Weighted clusters for a compass–Heisenberg-type model on the dice lattice, K = (1, 1), J = −0.2

Spins 1/2 with Pauli matrices σ = (X, Y, Z) sit on the infinite dice lattice (the dual of the tiling 3.6.3.6). Its 2D cell has three sites (A, B1, B2), and B2(−1,0) is B2 shifted by (−1,0) cells. Each cell's six bonds form two symmetry classes:
class 1, K₁ = 1: x-bond A–B1; y-bond A–B2 (making three-site paths)
class 2, K₂ = 1: x-bonds A–B2(−1,0), A–B2(0,−1); y-bonds A–B1(1,0), A–B1(0,1) (making one-dimensional strands)
H = Σ K σᵞᵢσᵞⱼ + J Σ σᵢ·σⱼ counts each bond once, with J = −0.2. Here γ is the bond's own axis. Bound the ground-state energy per site, e.

Bounds are rounded outwards (lower ones down, upper ones up). Unless stated otherwise, gaps and percentages come from the printed numbers.

Let k₁, k₂ be the means of ⟨σᵞσᵞ⟩ over each class and c₁, c₂ those of ⟨σ·σ⟩ over each class. Then e = (2/3)k₁ + (4/3)k₂ − (2/15)c₁ − (4/15)c₂. A symmetry that permutes the bonds' axes permutes X, Y and Z with them, by a rotation that includes time reversal if the permutation is odd. One bond is diagonal in Bell states, with levels −0.4, −1.2, 0.8, 0.8. Term by term, e ≥ −2 × 1.2 = −2.4000.

Any state bounds e from above. These repeat a unit along the given cell vectors, perhaps with commuting or disjoint gates on top, so that interval arithmetic can evaluate them on the infinite lattice.
optimized unit | repeated by | e ≤
six unentangled spins | (1,1) (1,−1) | −1.0198
six spins with 12 commuting gates exp(−iθSᶻSᶻ), one a bond, in local axes | (1,1) (1,−1) | −1.1446
one 12-site cluster | (2,0) (0,2) | −1.1112
one 12-site cluster joined by three 4-site gates | (2,−2) (1,1) | −1.1489

For Anderson's cluster bound, spread one cell's total couplings, 2 for k₁, 4 for k₂, −0.4 for c₁ and −0.8 for c₂, over the matching terms in a cluster, to make an operator W. Averaged over its symmetry copies, ⟨W⟩ = 3e in the ground state, so e ≥ λ/3 for its lowest eigenvalue λ. The weights can be tuned, and other terms added with weights that cancel over equivalent places, since neither changes that average. These are six of 49 clusters tried with tuned weights, each the best trade-off of bound and simplicity in its size range, except IV, picked as a weaker contrast:
I, A with four of its six neighbours: A, B1, B2(−1,0), B2(0,−1), B2
II, A with its six neighbours: A, B1, B2, B1(1,0), B1(0,1), B2(−1,0), B2(0,−1)
III, A with its six neighbours and two further sites: A, B1, B2(−1,0), B2(0,−1), B2, B1(1,0), B1(0,1), A(−1,0), A(0,−1)
IV, a class-2 square with six of its ten neighbours: A, B1(1,0), A(1,−1), B2(0,−1), A(1,0), A(0,−1), B1, B2, B1(1,−1), B2(1,−1)
V, A with its six neighbours and four further sites: A, B1, B2, B1(1,0), B1(0,1), B2(−1,0), B2(0,−1), A(1,0), A(−1,0), A(0,1), A(0,−1)
VI, A with its six neighbours and six further sites: A, B1, B2, B1(1,0), B1(0,1), B2(−1,0), B2(0,−1), A(1,−1), A(−1,1), A(1,0), A(−1,0), A(0,1), A(0,−1)

The table has certified lower bounds on e, with the number of free weights in brackets. The gap is from a row's best bound to the best trial state's energy, relative to that energy's magnitude, 1.1489.
cluster | sites | bonds by class | equal weights | tuned weights | added pair terms | added four-site terms | gap | seconds
I | 5 | 2+2 | −1.5256 | −1.4080 (2) | −1.3879 (6) | none free | 21% | <0.1
II | 7 | 2+4 | −1.2676 | none free | −1.2316 (1) | none free | 7.2% | 0.1
III | 9 | 4+6 | −1.3858 | −1.2457 (8) | −1.2184 (31) | not run | 6.0% | 0.8
IV | 10 | 6+8 | −1.3600 | −1.3001 (4) | −1.2890 (10) | not run | 12% | 0.7
V | 11 | 6+8 | −1.3656 | −1.2275 (4) | −1.2123 (11) | not run | 5.5% | 1
VI | 13 | 6+12 | −1.3193 | −1.2179 (6) | −1.1976 (24) | not run | 4.2% | 22
On VI, tuned weights close 60% of the gap from −1.3193 and added pair terms 12%. The 9 sites of III beat the 10 of IV by 0.0706.

Number the sites of VI from 1 to 13. Each row's terms share its weight evenly.
for | terms | equal weight | mean in a ground state of that W | tuned weight
k₁ | 1–2, 1–3 | 2/3 | −0.404 | 1.35
k₁ | 4–10, 5–12, 6–11, 7–13 | 4/3 | −0.659 | 0.65
k₂ | 1–4, 1–5, 1–6, 1–7 | 4/3 | −0.510 | 3.34
k₂ | 2–11, 2–13, 3–10, 3–12 | 4/3 | −0.782 | 0.33
k₂ | 4–8, 5–9, 6–9, 7–8 | 4/3 | −0.630 | 0.33
c₁ | 1–2, 1–3 | −2/15 | 0.328 | −0.37
c₁ | 4–10, 5–12, 6–11, 7–13 | −4/15 | 0.191 | −0.03
c₂ | 1–4, 1–5, 1–6, 1–7 | −4/15 | 0.179 | −0.58
c₂ | 2–11, 2–13, 3–10, 3–12 | −4/15 | 0.010 | −0.12
c₂ | 4–8, 5–9, 6–9, 7–8 | −4/15 | 0.386 | −0.1
Equal weights let k₂ be −0.782 on 2–11 but −0.510 on the equivalent 1–4. Tuning gives these two terms the weights 0.083 and 0.84, and both means become −0.597 in a mixture of the tuned W's lowest states. With these rounded weights, interval Cholesky factorization proves W ≥ −3.6538, so e ≥ −1.2180. The table's −1.2179 comes from a separate certificate, with the weights tuned to seven decimals.

That optimum still tells apart operators that the lattice makes equivalent. Added terms equalize the sets (a), (b) and (c) in turn, each the best of up to four tried, using five of the 18 further free weights.
set | added terms | mean just before its turn | weight
(a) | X₂X₆, X₂X₇, Y₃Y₄, Y₃Y₅ | 0.596 | 0.48
(a) | X₃X₄, X₃X₅, Y₂Y₆, Y₂Y₇ | 0.442 | −0.48
(b) | X₁X₁₀, X₁X₁₂, Y₁Y₁₁, Y₁Y₁₃ | −0.435 | 0.11
(b) | X₁X₁₁, X₁X₁₃, Y₁Y₁₀, Y₁Y₁₂ | −0.434 | 0.2
(b) | X₈X₁₀, X₉X₁₂, Y₉Y₁₁, Y₈Y₁₃ | −0.537 | −0.18
(b) | X₉X₁₁, X₈X₁₃, Y₈Y₁₀, Y₉Y₁₂ | −0.515 | −0.13
(c) | Z₁Z₁₀, Z₁Z₁₂, Z₁Z₁₁, Z₁Z₁₃ | 0.019 | −0.08
(c) | Z₈Z₁₀, Z₉Z₁₂, Z₉Z₁₁, Z₈Z₁₃ | 0.075 | 0.08
The ten earlier weights are now 1.58, 0.42, 3.48, 0.08, 0.44, −0.36, −0.04, −0.64, −0.1, −0.06. With this rounding, W ≥ −3.5960, so e ≥ −1.1987, a gain of 0.0193. With unrounded weights, the three steps bring 77%, 17% and 6% of the gain. The table's −1.1976 comes from a separate certificate, with all 24 free weights tuned to seven decimals.

The best lower bound is the table's entry for VI with added pair terms, whose certificate isn't printed. So −1.1976 ≤ e ≤ −1.1489, which is 0.1291 to 0.1778 below the unentangled state's −1.0198. Diagonalizing 12 sites with periods (2,−2) (1,1) gives an uncertified −1.1988, which the lower bound rules out for the infinite lattice.
uncertified mean | optimum of cluster VI | best trial state | difference × coefficient in e
k₁ | −0.5417 | −0.5296 | 0.0081
k₂ | −0.5833 | −0.5623 | 0.0280
c₁ | 0.2072 | 0.1281 | 0.0105
c₂ | 0.1163 | 0.1087 | 0.0020
The last column adds up to 0.0486, which differs from cluster VI's gap of 0.0487 owing to rounding.

Retuning cluster V, without added terms, at other values of J gives these bounds, beside its uncertified means:
J | e ≥ | k₁ | k₂ | c₁ | c₂
−0.8 | −1.8203 | −0.17 | −0.21 | 0.89 | 0.89
−0.6 | −1.4770 | −0.24 | −0.27 | 0.81 | 0.80
−0.4 | −1.2865 | −0.55 | −0.57 | 0.19 | 0.19
0 | −1.2302 | −0.57 | −0.64 | −0.57 | −0.64
0.2 | −1.7059 | −0.57 | −0.62 | −1.22 | −1.28
0.6 | −2.7378 | −0.57 | −0.60 | −1.27 | −1.32
Used as a trial state at another J, the original ground state has energy e + ((2/3)c₁ + (4/3)c₂)(J + 0.2), which can't be below that row's bound. Since e ≤ −1.1489, J = 0 gives (2/3)c₁ + (4/3)c₂ ≥ (−1.2302 + 1.1489)/0.2 ≥ −0.407 and J = −0.4 gives (2/3)c₁ + (4/3)c₂ ≤ (−1.2865 + 1.1489)/(−0.2) ≤ 0.688.